Bounds on the magnetization curve of the spin-3/2 Heisenberg antiferromagnet on the Lieb lattice

Spins 3/2 sit on the infinite Lieb lattice (a square lattice with an extra site on every bond). Its 2D cell has three sites (A, B1, B2), and B1(0,1) is B1 shifted by (0,1) cells. Each cell's four bonds are equivalent, with J = 1: A–B1, A–B1(0,1), A–B2, A–B2(1,0).
H = Σ J Sᵢ·Sⱼ − h Σ Sᶻᵢ counts each bond once, with ħ = 1. Bound the ground-state energy per site e at every h ≥ 0, and the field h* at which all spins become polarized.

Decimal bounds and ranges are rounded outwards (lower ends down, upper ends up). Gaps come from the rounded bounds.

Let c be the mean of ⟨S·S⟩ over the bonds, and m that of ⟨Sᶻ⟩, which by site letter is m = (1/3)m(A) + (2/3)m(B). Then e = (4/3)c − hm. A piece with total spin T has Tᶻ ≤ T, so any rising line under its levels, plotted against T, is an operator inequality in Tᶻ. Averaged over the piece's symmetry copies, it holds for these means in any state. S₁, S₂, … are a piece's spins as listed, and a sum of spins shares its letter with its quantum number.

The bond A–B1 has levels −15/4, −11/4, −3/4, 9/4 at T = 0, 1, 2, 3, so c ≥ max[−15/4, m(A) + m(B) − 15/4, 2m(A) + 2m(B) − 19/4, 3m(A) + 3m(B) − 27/4].
(a) On the four-arm star {A, B1, B2, B1(0,1), B2(1,0)}, K = S₂+S₃+S₄+S₅ and T = S₁+K give S₁·K = (1/2)T(T+1) − (1/2)K(K+1) − 15/8. Its lowest level for each T is −9/2, −6, −15/2, −9, −21/2, −5, 3/2, 9 at T = 1/2, 3/2, 5/2, 7/2, 9/2, 11/2, 13/2, 15/2, and Tᶻ averages to m(A) + 4m(B). So
  4c ≥ max[−21/2, (11/2)m(A) + 22m(B) − 141/4, (13/2)m(A) + 26m(B) − 163/4, (15/2)m(A) + 30m(B) − 189/4].

Minimizing e under these, with c ≤ 9/4, |m(A)| ≤ 3/2 and |m(B)| ≤ 3/2, gives a broken line:
h | optimal c | optimal m(A), m(B) | e ≥
0 to 132/19 | −21/8 | −1/12, 55/48 | −7/2 − (53/72)h
132/19 to 52/7 | −5/4 | 1/2, 5/4 | −5/3 − h
52/7 to 234/25 | −3/4 | 19/26, 33/26 | −1 − (85/78)h
234/25 to 10 | 3/8 | 1, 11/8 | 1/2 − (5/4)h
above 10 | 9/4 | 3/2, 3/2 | 3 − (3/2)h
As e is concave in h, and its slope is at least −3/2, only the corners need proof, each by a positive combination of the inequalities:
  h = 0: e = (4/3)c ≥ −7/2
  h = 132/19: e = (44/57)(c − 2m(A) − 2m(B)) + (4/57)(8c − 11m(A) − 44m(B)) ≥ −11/3 − 94/19 = −491/57
  h = 52/7: e = (52/63)(c − 2m(A) − 2m(B)) + (4/63)(8c − 13m(A) − 52m(B)) ≥ −247/63 − 326/63 = −191/21
  h = 234/25: e = (52/75)(c − 3m(A) − 3m(B)) + (2/25)(8c − 13m(A) − 52m(B)) ≥ −117/25 − 163/25 = −56/5
  h = 10: e = (20/27)(c − 3m(A) − 3m(B)) + (2/27)(8c − 15m(A) − 60m(B)) ≥ −5 − 7 = −12

Trial states give upper bounds. In the cone state the spins have azimuth 0° at A, 180° at B1, 180° at B2 in every cell, and one polar angle θ. So e ≤ −3 sin²θ + 3 cos²θ − (3/2)h cos θ, which is least at cos θ = (1/8)h, up to 1.
State 1 has A down and the rest up: c = −9/4 and m = 1/2, so e ≤ −3 − (1/2)h.
State 2 has all spins up: c = 9/4 and m = 3/2, so e ≤ 3 − (3/2)h.

The pieces are added one at a time below. Gaps are relative to 3.000, the size of the trial energy at h = 0. The last column is what the inequalities allow once e is at most the trial energy, before that is rounded.
h | e ≥ from bonds | with (a) | e ≤ | gap | m over its saturated value
0 | −5.000 | −3.500 | −3.000 (state 1) | 17% | ≤ 0.54
2 | −6.000 | −4.973 | −4.000 (state 1) | 32% | 0.16 to 0.63
4 | −7.000 | −6.445 | −5.000 (state 1) | 48% | 0.25 to 0.78
6 | −8.667 | −7.917 | −6.375 (cone) | 51% | 0.31 to 0.94
8 | −10.334 | −9.718 | −9.000 (state 2) | 24% | 0.45 to 1.00

Above h = 10 the lower bound equals the polarized state's energy, so h* ≤ 10. The cone is lower than that state up to h = 8. Small tilts εu, with u = 2, −1, −1 on A, B1, B2, do better. As Σ(uᵢ − uⱼ)² is 36, they change a cell's energy by ε²/2 times hΣSᵢuᵢ² − ΣJSᵢSⱼ(uᵢ − uⱼ)² = 9h − 81, which is negative for h < 9. So 9.000 ≤ h* ≤ 10.000.